Hydrogen in a hard sphere with a transverse electric field and a magnetic field

In atomic units and without spin, H = ½(p + A)² − 1/r + 0.03x, with A = 0.2(−y, x, 0), in the continuum ball r < 6, with ψ = 0 at its wall. Enclose E, the lowest level with even parity in z. Levels are counted within that sector.

Bounds are rounded outwards (lower ones and floors down, upper ones up). Gaps come from the printed numbers.

Split off U = 0.03x + 0.02(x² + y²), which is at least −0.18 in the ball. The rest, including 0.2L_z, separates, and local energies bound its first levels:
level | orbital (m) | at least | with U = −0.18
1 | 1s | −0.4993 | −0.6793
2 | 2p (−1) | −0.2556 | −0.4356
3 | 3d (−2) | −0.2197 | −0.3997
4 | 4f (−3) | −0.1785 | −0.3585
5 | 5g (−4) | −0.1125 | −0.2925
6 | 6h (−5) | −0.0171 | −0.1971
7 | 2s | 0.0127 | −0.1673
8 | 7i (−6) | 0.1092 | −0.0708

Try f = (6 − r)Y(0, 0), where Y(ℓ, m) are normalized spherical harmonics with Condon–Shortley signs.
  xY(0, 0) = r[−(√6/6)Y(1, 1) + (√6/6)Y(1, −1)], and ⟨r⟩ = 3.
  (x² + y²)Y(0, 0) = r²[(2/3)Y(0, 0) − (2√5/15)Y(2, 0)], and ⟨r²⟩ = 72/7.
With ⟨½p²⟩ = 5/36 and ⟨1/r⟩ = 5/12, E ≤ 5/36 − 5/12 + 24/175 ≤ −0.1406, and the variance is 0.1383. Temple's bound E ≥ ⟨H⟩ − variance/(ρ − ⟨H⟩) needs a floor ρ under level 2 but above ⟨H⟩, and −0.4356 is too low.

To raise it, replace U by sU − 0.18(1 − s), so that every level rises with s. A floor ρ for one level then stays valid at larger s. There, each negative root of (H − ρ)v = μ(H − ρ)²v in a basis gives a floor ρ + 1/μ for one of the levels below (Lehmann). With 455 polynomials, and each s chosen beforehand from their Ritz values:
s | floor used | new floors, from level 1 | seconds, given the matrices
0.2 | −0.0708 for level 8 | −0.6359, −0.3684, −0.3162, −0.2637, −0.1901, −0.0997, −0.0889 | 0.07
0.35 | −0.0997 for level 6 | −0.6036, −0.3204, −0.2557, −0.1938, −0.1140 | 0.07
0.5 | −0.1140 for level 5 | −0.5715, −0.2736, −0.1968, −0.1252 | 0.06
0.65 | −0.1252 for level 4 | −0.5397, −0.2279, −0.1392 | 0.06
0.9 | −0.1392 for level 3 | −0.4869, −0.1537 | 0.06
With ρ = −0.1537 as the floor for level 2, the single function f still gives nothing. Four orthogonal functions, each normalized, do better:
function | row of H | row of H² | coefficient
(6 − r)Y(0, 0) | −0.1406, 0.3112, 0.0393, 0 | 0.1580, −0.0453, 0.0053, 0.0208 | 10
(6 − r)(r − 3)Y(0, 0) | 0.3112, 0.1600, 0.0260, 0.0335 | −0.0453, 0.4697, 0.0314, 0.0485 | −4
r(6 − r)Y(1, −1) | 0.0393, 0.0260, 0.0400, 0.2837 | 0.0053, 0.0314, 0.1080, 0.2697 | −3
r(6 − r)(r − 15/4)Y(1, −1) | 0, 0.0335, 0.2837, 0.5611 | 0.0208, 0.0485, 0.2697, 1.0108 | 1
That mixture has ⟨H⟩ ≈ −39.1791/126 ≈ −0.3109, ⟨H²⟩ ≈ 27.7674/126 ≈ 0.2204 and variance 0.124, so −1.10 ≤ E ≤ −0.31.

Lehmann's lower bound is Temple's for the best mixture. Here it and Ritz's upper bound use polynomials in r, x, y and z that vanish at the wall, and Δ ≈ 0.341 is the distance to level 2.
degree | functions | Lehmann from −0.4356 | Lehmann from −0.1537 | Ritz | gap/Δ | seconds, given the matrices
1 | 1 | no bound | no bound | −0.1406 | – | 0.003
2 | 4 | no bound | −1.13 | −0.33 | 2.3 | 0.003
3 | 10 | no bound | −0.79 | −0.43 | 1.1 | 0.003
4 | 20 | −1.9 | −0.57 | −0.46 | 0.32 | 0.004
5 | 35 | −0.60 | −0.478 | −0.465 | 0.038 | 0.004
7 | 84 | −0.46650 | −0.465911 | −0.465849 | 1.8e-4 | 0.007
9 | 165 | −0.4658531 | −0.46585135 | −0.46585115 | 5.9e-7 | 0.02

The best function has ⟨x⟩ ≈ −0.0952 (f has 0) and ⟨x² + y²⟩ ≈ 1.62 (f has 6.86), and its largest weights are 0.9960 on Y(0, 0), 0.0026 on Y(1, −1), 7.0e-4 on Y(2, 0), 5.9e-4 on Y(1, 1) and 1.5e-5 on Y(2, −2) (uncertified).

Scaling the applied fields:
factor | steps in s | level 2's floor before | after | lower | upper
0.1 | 0 | −0.0936 | −0.0936 | −0.498912 | −0.498910
0.3 | 1 | −0.1696 | −0.1023 | −0.496010 | −0.496009
0.7 | 2 | −0.3216 | −0.1547 | −0.482181 | −0.482180
1 | 5 | −0.4356 | −0.1537 | −0.465852 | −0.465851
Factor 1.3 was skipped, as level 2's floor would lie barely above E.